Weighted cluster bounds for the t–J model on the square lattice with diagonal bonds at n = 2/3

Spin-½ electrons move on an infinite two-dimensional lattice, and the operators c are projected so that no site is doubly occupied. The bond vectors, in the lattice basis, are of two types:
  α (sides): (1,0), (0,1), with t = −1, J = 2
  β (diagonals): (1,1), (1,−1), with t = 0.2, J = 0.08
Each site has eight bonds.

  H = Σ_bonds [−t T_ij + J(S_i·S_j − (1/4) n_i n_j)],

with T_ij = Σ_σ (c†_iσ c_jσ + h.c.), n_i = n_i↑ + n_i↓ and S_i the spin at i. There are n = 2/3 electrons per site, and e is the ground-state energy per site. How well do clusters of 2 to 10 sites bound e from below?

Bounds are rounded outwards (lower ones down, upper ones up), and a tiny safety margin can shift even round values. Unless stated otherwise, gaps and percentages come from the printed numbers.

Single bonds. Sharing each site's terms equally among its bonds writes H − μ Σ n_i, with μ = −1.6, as a sum of two-site operators h.
  α, 2 per cell: h = T_12 + 2 S_1·S_2 − 0.5 n_1 n_2 + 0.2(n_1 + n_2). With N = 0 to 2 electrons the lowest levels are 0, −0.8 and −1.6.
  β, 2 per cell: h = −0.2 T_12 + 0.08 S_1·S_2 − 0.02 n_1 n_2 + 0.2(n_1 + n_2). The levels are 0, 0 and 0.32.
A cell has ⟨Σ n_i⟩ = 2/3, so e ≥ 2 × (−1.6) + 2 × (0) − 1.6 × 2/3 ≥ −4.2667.

Upper bounds come from trial states. Uncorrelated sites, filled at random, have energy −104/225. A Fermi sea with one fixed spin direction on each site in a quadrupled cell (a net spin of 0.08 per site, densities that differ by up to 0.78 on equivalent sites) gives e ≤ −1.1579. Separate strips holding 13/16 of the bonds, in matrix-product states of bond dimension 120, give e ≤ −1.6361. Large domains of trial states with densities 1/2 and 1 give e ≤ −1.6589. A gap is the distance from a lower bound to −1.6589, relative to the energy −104/225 + 1.6589 ≈ 1.1967 gained over the uncorrelated sites.

Anderson's clusters. Averaging a ground state over the lattice's symmetries keeps its energy and gives equivalent terms equal means. So if a cluster operator h has the same total coefficient, for each type of term, as one cell of H − μ Σ n_i, then e − (2/3)μ = ⟨h⟩, which is at least the lowest level λ of h over all sectors of particle number and Sᶻ. Each bound has its own best μ, and a cluster's means refer to a mixture of the lowest states of h with the right density. The table gives the lower bound on e when each total is shared equally, and when the shares are optimized. Sites are named by position, so 10 is the site at (1,0).
row | sites | shape | bonds | largest sector | equal weights | optimized | gap | seconds
(a) | 00 01 10 | triangle | 2α 1β | 6 | −3.0840 | −2.9867 | 111% | <0.1
(b) | 00 01 10 11 | complete graph | 4α 2β | 12 | −2.5338 | −2.5338 | 73% | <0.1
(c) | 00 01 02 10 11 | five triangles | 5α 3β | 30 | −2.3901 | −2.2265 | 47% | 0.2
(d) | 00 01 02 10 11 12 | eight triangles | 7α 4β | 90 | −2.2454 | −2.1341 | 40% | 0.2
(e) | 01 02 10 11 12 20 21 | ten triangles | 8α 6β | 210 | −2.2386 | −2.0207 | 30% | 0.4
(f) | 00 01 02 10 11 12 21 | ten triangles | 8α 6β | 210 | −2.1989 | −1.9940 | 28% | 0.7
(g) | 00 01 02 10 11 12 20 21 | 13 triangles | 10α 7β | 560 | −2.1095 | −1.9711 | 26% | 2
(h) | 00 01 02 10 11 12 20 21 22 | 16 triangles | 12α 8β | 1680 | −2.0939 | −1.9554 | 25% | 1
(i) | 01 02 03 10 11 12 13 21 22 23 | 18 triangles | 13α 10β | 4200 | −2.1069 | −1.9381 | 23% | 14
With equal weights (i) loses to some smaller cluster. Optimized, (e) with 7 sites beats every equal-weight row.

Number the sites as listed, from 1. Row (a) has bonds α 12 13, β 23. Its optimized weights, at μ = −0.04, round to
  h = 2(T_12 + T_13)/2 − 0.4 T_23 + 4(S_1·S_2 + S_1·S_3)/2 + 0.16 S_2·S_3 − (n_1 n_2 + n_1 n_3)/2 − 0.04 n_2 n_3 + 0.84 n_1 − 0.8(n_2 + n_3)/2.
With 0, 1, 2, … electrons the lowest levels are about 0.00, −1.61, −2.960, −2.960. The proved minimum gives e ≥ −2.9601 − 0.04 × 2/3 ≥ −2.9868. Keeping more decimals of the minimum gives −2.9867.

Row (d) has bonds α 12 14 23 25 36 45 56, β 15 24 26 35. Its optimized weights, at μ = −1.61, round to
  h = 1.44(T_12 + T_23 + T_45 + T_56)/4 + 0.3(T_14 + T_36)/2 + 0.26 T_25 − 0.4(T_15 + T_24 + T_26 + T_35)/4 + 2.74(S_1·S_2 + S_2·S_3 + S_4·S_5 + S_5·S_6)/4 + 0.05(S_1·S_4 + S_3·S_6)/2 + 1.21 S_2·S_5 + 0.16(S_1·S_5 + S_2·S_4 + S_2·S_6 + S_3·S_5)/4 − 1.01(n_1 n_2 + n_2 n_3 + n_4 n_5 + n_5 n_6)/4 − 0.12(n_1 n_4 + n_3 n_6)/2 + 0.13 n_2 n_5 − 0.04(n_1 n_5 + n_2 n_4 + n_2 n_6 + n_3 n_5)/4 + 0.57(n_1 + n_3 + n_4 + n_6)/4 + 1.04(n_2 + n_5)/2.
The levels are about 0.00, −0.54, −1.053, −1.062, −1.059, −1.047, −1.060. The proved minimum gives e ≥ −1.0625 − 1.61 × 2/3 ≥ −2.1359. A separate certificate, not shown, has less rounded coefficients, and its own minimum over all particle numbers gives −2.1341.

Row (h) has bonds α 12 14 23 25 36 45 47 56 58 69 78 89, β 15 24 26 35 48 57 59 68. In its certificate, at μ = −1.7, h is the sum over rows of the coefficient times the average of the operators.
operators | equal share | mean at equal shares (uncertified) | optimized coefficient, rounded
T_ij on α bonds, total 2:
  T_12, T_14, T_23, T_36, T_47, T_69, T_78, T_89 | 2/3 | −0.41 | 0.52
  T_25, T_45, T_56, T_58 | 1/3 | −0.39 | 1.48
T_ij on β bonds, total −0.4:
  T_15, T_35, T_57, T_59 | 1/2 | 0.34 | −0.51
  T_24, T_26, T_48, T_68 | 1/2 | 0.28 | 0.11
S_i·S_j on α bonds, total 4:
  S_1·S_2, S_1·S_4, S_2·S_3, S_3·S_6, S_4·S_7, S_6·S_9, S_7·S_8, S_8·S_9 | 2/3 | −0.22 | 0.53
  S_2·S_5, S_4·S_5, S_5·S_6, S_5·S_8 | 1/3 | −0.11 | 3.47
n_i n_j on α bonds, total −1:
  n_1 n_2, n_1 n_4, n_2 n_3, n_3 n_6, n_4 n_7, n_6 n_9, n_7 n_8, n_8 n_9 | 2/3 | 0.44 | −0.22
  n_2 n_5, n_4 n_5, n_5 n_6, n_5 n_8 | 1/3 | 0.37 | −0.78
S_i·S_j on β bonds, total 0.16:
  S_1·S_5, S_3·S_5, S_5·S_7, S_5·S_9 | 1/2 | 0.004 | 0.32
  S_2·S_4, S_2·S_6, S_4·S_8, S_6·S_8 | 1/2 | 0.02 | −0.16
n_i n_j on β bonds, total −0.04:
  n_1 n_5, n_3 n_5, n_5 n_7, n_5 n_9 | 1/2 | 0.36 | −0.37
  n_2 n_4, n_2 n_6, n_4 n_8, n_6 n_8 | 1/2 | 0.45 | 0.33
n_i, total 1.7:
  n_1, n_3, n_7, n_9 | 4/9 | 0.66 | 0.29
  n_2, n_4, n_6, n_8 | 4/9 | 0.69 | 0.28
  n_5 | 1/9 | 0.58 | 1.13
The levels are about 0.00, −0.39, −0.773, −0.796, −0.822, −0.817, −0.822, −0.821, −0.822, −0.799. The proved minimum gives e ≥ −0.8223 − 1.7 × 2/3 ≥ −1.9557. A separate certificate with less rounded coefficients gives −1.9554. Equal weights let ⟨n_2⟩ exceed ⟨n_5⟩ by 0.11, and the optimum brings both to about 0.67.

Reweighting (h) gains 0.1385, or 32% of its gap at equal weights. By the unrounded bounds of separate runs, reweighting only S_i·S_j gives 30% of that gain, only n_i n_j gives 5%, only n_i gives 5% and only T_ij gives 5%. Reweighting all but S_i·S_j gives 19%, all but n_i n_j gives 96%, all but n_i gives 84% and all but T_ij gives 64%.

The gap 0.2965 of (h) splits among the terms of H by the difference of their uncertified means:
term | coefficient per site | mean in the bound | in the best trial state | part of the gap
T_ij on α bonds | 2 | −0.3659 | −0.2555 | 0.221
T_ij on β bonds | −0.4 | 0.2451 | 0.1537 | 0.037
S_i·S_j on α bonds | 4 | −0.1698 | −0.1483 | 0.086
n_i n_j on α bonds | −1 | 0.4348 | 0.4797 | −0.045
S_i·S_j on β bonds | 0.16 | 0.0356 | 0.0360 | 0.00006
n_i n_j on β bonds | −0.04 | 0.4335 | 0.4880 | −0.002

Result: −1.9381 ≤ e ≤ −1.6589, a gap of 23%. The lower bound comes from row (i), by a separate certificate that is not shown. The best single-domain mean-field energy found, −1.1579, is too high by 0.5010 to 0.7802.